Cutting a 12-site piece of the triangular lattice into fragments: lower bounds in the Hubbard model

The sites, with one orbital each, lie on a triangular grid:

     1   2
   3   4       5
 6   7   8   9  10
      11  12

The 20 nearest-neighbour bonds are 1–2, 3–4, 6–7–8–9–10, 11–12, 1–3, 1–4, 2–4, 3–6, 3–7, 4–7, 4–8, 5–9, 5–10, 7–11, 8–11, 8–12 and 9–12. The Hamiltonian is H = −t Σ hᵢⱼ + U Σ nᵢ↑nᵢ↓, where hᵢⱼ = Σσ (c†ᵢσ cⱼσ + h.c.) hops along a bond. Here t = −1 and U = 6, so energies are in units of |t|.

We bound E₀, the lowest energy of this finite lattice model with 11 electrons, using interacting pieces of at most six sites.

Bounds are rounded outwards (lower ones down, upper ones up, after a tiny safety margin that can shift even round values), unless marked “about”. Gaps and percentages come from the printed numbers.

From above, the best determinant found gives −6.248 and a Lanczos vector of spin 1/2 over 731,808 determinants gives E₀ ≤ −7.909, with a hopping energy of −11.9. For a lower bound, put xᵢ = nᵢ − 1 and qᵢ = xᵢ²/2. Since Σxᵢ = −1, the on-site terms equal 6Σqᵢ − 3, and any multiple μ(Σxᵢ + 1) can be subtracted. If H is cut into pieces, E₀ is at least the sum of their lowest eigenvalues, each taken over all electron numbers N and spins S (Anderson's bound).

Start with the bonds. Each term is shared equally among those of the 20 pieces that contain it. Here μ = −3.6, which leaves a constant of 0.6. Like pieces share a row.

piece | how many | N, S | energy ≥
h₁₂ + 2q₁ + 3q₂ + 1.2x₁ + 1.8x₂ | 1 | 1, 1/2 | −1.252
h₁₃ + 2q₁ + 1.5q₃ + 1.2x₁ + 0.9x₃ | 2 | 2, 0 | −1.317
h₁₄ + 2q₁ + 1.2q₄ + 1.2x₁ + 0.72x₄ | 4 | 2, 0 | −1.379
h₂₄ + 3q₂ + 1.2q₄ + 1.8x₂ + 0.72x₄ | 2 | 2, 0 | −1.306
h₃₄ + 1.5q₃ + 1.2q₄ + 0.9x₃ + 0.72x₄ | 3 | 2, 0 | −1.440
h₃₆ + 1.5q₃ + 3q₆ + 0.9x₃ + 1.8x₆ | 3 | 2, 0 | −1.232
h₄₇ + 1.2(q₄ + q₇) + 0.72(x₄ + x₇) | 3 | 2, 0 | −1.489
h₅,₁₀ + 3(q₅ + q₁₀) + 1.8(x₅ + x₁₀) | 1 | 1, 1/2 | −1.301
h₁₁,₁₂ + 2(q₁₁ + q₁₂) + 1.2(x₁₁ + x₁₂) | 1 | 2, 0 | −1.237

So E₀ ≥ 0.6 − 1.252 − 2×1.317 − 4×1.379 − 2×1.306 − 3×1.440 − 3×1.232 − 3×1.489 − 1.301 − 1.237 = −26.435. The pieces' ground states disagree: ⟨q₅⟩ is 0.144 in {5, 9} but 0.250 in {5, 10} (the symmetry-averaged trial state has 0.053). Moving a little of a term to the piece where it contributes the higher energy raises the sum.

The next table tunes the shares, then adds a free-electron piece that spans the whole graph (its minimum is −Σ|one-electron levels|), and then lets overlapping pieces trade terms Sᵢ·Sⱼ, xᵢxⱼ and longer hops that cancel in the sum. Each entry has its own tuned μ. A piece that lies inside a larger one is dropped.

pieces | how many | sites in each | equal | tuned | free piece | trades | gap/hopping energy | seconds
bonds | 20 | 2 | −26.37 | −25.98 | −14.83 | −14.83 | 58% | 1.7
stars (a site and its neighbours) | 5 | 5–6 | −10.04 | −8.85 | −8.85 | −8.79 | 7.4% | 18
connected triples | 37 | 3 | −16.79 | −11.58 | −11.28 | −11.24 | 28% | 12
triangles | 9 | 3 | −12.78 | −11.69 | −11.31 | −11.29 | 28% | 1.4
connected sets of four | 69 | 4 | −16.23 | −9.82 | −9.82 | −9.65 | 15% | 170
fused triangles (joined in pairs where they share a bond) | 8 | 3–4 | −11.34 | −10.06 | −10.05 | −9.90 | 17% | 2.1

For the stars, the three steps remove 56%, 0% and 3% of the equal shares' gap. Without the free piece, the tuned bonds do worse than simply dropping U, which gives about −16.86.

Here is a whole certificate on the stars, with the shares from the column “tuned” rounded. Here μ = −1.4, which leaves a constant of −1.6. A piece's slack is its mean in the trial state less its bound.

piece | copies | N, S | energy ≥ | slack
h₁₂ + h₂₄ + 0.9h₁₃ + 0.95h₁₄ + 0.85h₃₄ + 0.15h₃₇ + 0.4h₄₇ + 0.45h₄₈ + 0.1h₇₈ + 5.65q₁ + 6q₂ + 2.85q₃ + 4.7q₄ + 0.55q₇ + 0.6q₈ + 1.35x₁ + 1.4x₂ + 0.55x₃ + 1.05x₄ + 0.1x₇ + 0.2x₈ | 1 | 5, 1/2 | −2.062 | 0.277
0.1h₁₃ + 0.05(h₁₄ + h₃₄ + h₄₇) + 0.25h₃₆ + 0.2(h₃₇ + h₆₇) + 0.35(q₁ + q₇) + 1.25q₃ + 0.05q₄ + 1.35q₆ + 0.05x₁ + 0.3x₃ + 0.35x₆ + 0.1x₇ | 1 | 5, 1/2 | −0.363 | 0.068
0.1(h₃₄ + h₈,₁₁) + 0.75h₃₆ + 0.65h₃₇ + 0.3h₄₇ + 0.15h₄₈ + 0.8h₆₇ + 0.25(h₇₈ + h₇,₁₁) + 1.9q₃ + 0.55(q₄ + q₈) + 4.65q₆ + 3q₇ + 0.5q₁₁ + 0.55x₃ + 0.1(x₄ + x₁₁) + 1.05x₆ + 0.7x₇ + 0.15x₈ | 1 | 6, 0 | −1.301 | 0.230
0.25h₄₇ + 0.4h₄₈ + 0.65h₇₈ + 0.75(h₇,₁₁ + h₉,₁₂) + 0.6h₈₉ + 0.9h₈,₁₁ + 0.95h₈,₁₂ + h₁₁,₁₂ + 0.7q₄ + 2.1q₇ + 4.4q₈ + 2.05q₉ + 5.5q₁₁ + 5.75q₁₂ + 0.25x₄ + 0.5x₇ + x₈ + 0.45x₉ + 1.3x₁₁ + 1.35x₁₂ | 1 | 6, 0 | −2.226 | 0.230
h₅₉ + h₅,₁₀ + h₉,₁₀ + 0.4h₈₉ + 0.05h₈,₁₂ + 0.25h₉,₁₂ + 6(q₅ + q₁₀) + 0.45q₈ + 3.95q₉ + 0.25q₁₂ + 1.4(x₅ + x₁₀) + 0.05(x₈ + x₁₂) + 0.95x₉ | 1 | 5, 1/2 | −1.340 | 0.178

So E₀ ≥ −1.6 − 2.062 − 0.363 − 1.301 − 2.226 − 1.340 = −8.892. The slacks add up to 0.983, which is this certificate's gap, and 28% of that lies in the piece on {1, 2, 3, 4, 7, 8}. The best entry in the table of all the cuts gives −8.79 ≤ E₀ ≤ −7.909.